The spectral gap from a supersymmetric partner

On the line let W = x³ + 3x − 3 and H₋ = −d²/dx² + W² − W′. Bound the gap Δ above its ground state.

Bounds are rounded outwards (lower ones down, upper ones up). Percentages come from the rounded numbers as printed.

With Q = d/dx + W, H₋ = Q†Q annihilates the normalizable exp(−∫W). QQ† has the same spectrum without that zero, so Δ is the lowest level of H = QQ† = −d²/dx² + V, with V = W² + W′. Here V = x⁶ + 6x⁴ − 6x³ + 12x² − 18x + 12.

As H = H₋ + 2W′ and
  2W′ − 6 = 6x² ≥ 0
the Bakry–Émery bound is Δ ≥ 6.

For real w(x), integrating ‖ψ′ + wψ‖² by parts gives H = A†A + U, with A = d/dx + w and U = V + w′ − w². As A†A ≥ 0, Δ ≥ inf U, and a number lies under U if the difference can be written with no negative term.

With w = ax², U = x⁶ + (6 − a²)x⁴ − 6x³ + 12x² + (2a − 18)x + 12, and inf U is largest near a = 1.96. For w = 2x²,
  w′ = 4x and w² = 4x⁴
  U = x⁶ + 2x⁴ − 6x³ + 12x² − 14x + 12
  U − 32/5 = x⁶ + 2x⁴ − 6x³ + 12x² − 14x + 28/5 = (35/4)(x − 4/5)² + x²(x − 1)²(x + 1)² + 4x²(x − 3/4)² ≥ 0
so Δ ≥ 32/5 = 6.4.

With w = bx² + a, U = x⁶ + (6 − b²)x⁴ − 6x³ + (12 − 2ab)x² + (2b − 18)x + 12 − a², and inf U is largest near a = −1.02 and b = 3.04. For w = 3x² − 1,
  w′ = 6x and w² = 9x⁴ − 6x² + 1
  U = x⁶ − 3x⁴ − 6x³ + 18x² − 12x + 11
  U − 273/32 = x⁶ − 3x⁴ − 6x³ + 18x² − 12x + 79/32 = (x − 1/2)²[(x − 4/3)²[(x + 11/6)² + 866/423] + (289/846)(x − 89/102)²] + 3x²/16 ≥ 0
so Δ ≥ 273/32 > 8.53.

No orthogonality is needed for an upper bound on the partner. Take ψ = φ = e^(−5(x − 3/5)²/2), so that ψ′/φ = 3 − 5x. Averaging over the normalized φ², x is Gaussian with mean 3/5 and variance 1/10, so ⟨x⟩ = 3/5, ⟨x²⟩ = 23/50, ⟨x³⟩ = 99/250, ⟨x⁴⟩ = 939/2500 and ⟨x⁶⟩ = 52257/125000. Then
  kinetic = ⟨25x² − 30x + 9⟩ = 23/2 − 18 + 9 = 5/2
  potential = ⟨x⁶ + 6x⁴ − 6x³ + 12x² − 18x + 12⟩ = 52257/125000 + 2817/1250 − 297/125 + 138/25 − 54/5 + 12 = 876957/125000
and Δ ≤ 5/2 + 876957/125000 < 9.52.

So 8.53 ≤ Δ ≤ 9.52, a gap of 10% of Δ itself. Numerically (uncertified) Δ ≈ 9.456. On the same scale the lower bounds 6.00, 6.40 and 8.53 miss it by 37%, 32% and 9.8%, and the upper by 0.68%.